Rotational levels of ¹²C³⁵Cl⁻ up to J = 80

For the ³Σ⁻ state of ¹²C³⁵Cl⁻, with electron spin ignored, let ρ = r/(1.889 Å) > 0 be the scaled bond length and z = 1 − 1/ρ. At rotational quantum number J, in cm⁻¹,

H_J = 0.5288(−d²/dρ² + J(J + 1)/ρ²) + V, V = 107300z² − 120000z³ + 43000z⁴ − 410000z⁵ + 1400000z⁶.

The constant B = 0.5288 belongs to the reduced mass 8.9341 u. V was fitted to CCSD(T)/def2-TZVPPD energies from 1.61 to 2.46 Å (rms error 4 cm⁻¹ about its unrounded minimum) and made to keep a single well outside that range; the rounded numbers define H_J.

Bound the lowest eigenvalue E(J) for J ≤ 80, and the rotational constant B₀ = 0.5288⟨1/ρ²⟩ of the J = 0 state. All claims are about this model, not about experiment.

Bounds, including the coefficients of linear ones, the range of B₀'s percentage change and any figure marked "at least", are rounded outwards (lower ones down, upper ones up). Gaps and percentages come from the printed numbers.

By Sturm's theorem V ≥ 74140(z − 0.00035)² − 0.03 for all z < 1. The right side is Kratzer's potential, 74140/ρ² − 148228.1/ρ + 74088.08. Its 1/ρ² term joins the centrifugal one, leaving a Coulomb problem at any J. With g = 74140/0.5288 = 140204.236 and n = ½ + √(g + (J + ½)²),

E(J) ≥ 74140·0.99965²·(1 − g/n²) − 0.03.

At J = 0, n = 374.938895 and E ≥ 197.5; at J = 80, n = 383.494107 and E ≥ 3457.5. The curve 73000(z + 0.002)² − 1, also under V and with its own g = 138048.411, gives a lower bound β on the next level when n is raised by 1.

Trial functions ρ^p exp(−bρ) have rational moments. For J = 0 take p = 451.86 and b = 450, so that (903.72 − k)⟨zᵏ⁺¹⟩ = (3.72 − 2k)⟨zᵏ⟩ + k⟨zᵏ⁻¹⟩ and ⟨z⟩ = 0.00412, ⟨z²⟩ = 0.00111561, ⟨z³⟩ = 8.784×10⁻⁶, ⟨z⁴⟩ = 3.69×10⁻⁶, ⟨z⁵⟩ = 2.15×10⁻⁸ and ⟨z⁶⟩ = 2.04×10⁻⁸. The kinetic energy is 0.5288·450²/902.72 = 118.621 and ⟨V⟩ = 119.705 − 1.054 + 0.159 − 0.009 + 0.029. The sum ε, rounded up below, is an upper bound, and with the variance σ² Temple's lower bound is ε − σ²/(β − ε).

J | Kratzer's bound | p | b | ε | σ² | β | Temple's bound
0 | 197.5 | 451.86 | 450 | 237.46 | 128 | 587.3 | 237.08
20 | 417.9 | 449.8 | 447 | 457.51 | 128 | 806.9 | 457.14
40 | 1050.7 | 445.46 | 440 | 1091.53 | 126 | 1437.5 | 1091.16
60 | 2074.9 | 439.86 | 430 | 2124.22 | 119 | 2457.7 | 2123.85
80 | 3457.5 | 432.95 | 417 | 3530.12 | 109 | 3834.3 | 3529.75

At J = 80 the gap between the bounds, relative to the rotational energy 3293, is 2.2% with Kratzer's curve (200 ms) and 0.011% with Temple's (80 ms, given β). Mixing in the powers ρ^(p−2) to ρ^(p+2) gives [3530.03122, 3530.03160], or 1.2×10⁻⁵% (5 ms, given β, p and b), and with ρ^(p−4) to ρ^(p+4) the gap is 6.1×10⁻⁸% (7 ms). Those nine functions give 237.361426 ≤ E(0) ≤ 237.361428, 457.421103 ≤ E(20) ≤ 457.421105, 1091.437594 ≤ E(40) ≤ 1091.437595, 2124.129791 ≤ E(60) ≤ 2124.129793 and 3530.031545 ≤ E(80) ≤ 3530.031547.

H_J is linear in λ = J(J + 1), so E is a minimum of linear functions and concave in λ. It lies above the chord from λ = 0 to 6480, and below the line given by the J = 0 trial function, whose ⟨1/ρ²⟩ is 900²/(903.72·902.72). For all 81 values of J at once,

237.361 + 0.508128λ ≤ E(J) ≤ 237.46 + 0.525037λ.

At J = 40 (λ = 1640) this reads 1070.69092 ≤ E ≤ 1098.52068. The chord loses 21 there, against 41 for Kratzer's curve.

B₀ is the slope at λ = 0, so it lies between the slopes of the chords on either side. The operator is just as well defined for the unphysical λ = ±¼. Thirteen functions give E ≥ 237.23016648 at λ = −¼, E ≤ 237.36142733 at 0 and E ≥ 237.49268784 at ¼, so 0.5250420 ≤ B₀ ≤ 0.5250434. Zero-point motion thus changes the rotational constant of ¹²C³⁵Cl⁻ by −0.7107% to −0.7104%. Dunham's first-order estimate, with ω = 2√(0.5288·107300) and a₁ = −120000/107300 − 2, is B + 3B²(1 + a₁)/ω = 0.5250698, too high by at least 2.6×10⁻⁵.

Concavity also makes the rigid rotor E(0) + B₀λ an upper bound. Its certified excess, beside the usual centrifugal estimate (0.5288²/107300)λ², is:

J | excess | estimate
20 | [0.45796, 0.45856] | 0.45971
40 | [6.9927, 6.9951] | 7.0092
60 | [34.8853, 34.8905] | 34.9096
80 | [109.602, 109.612] | 109.429

At J = 80 the estimate is too low by at least 0.17.

Gaps and ratios use the printed bounds unless stated. Intermediate decimals and uncertified values are each rounded from full precision.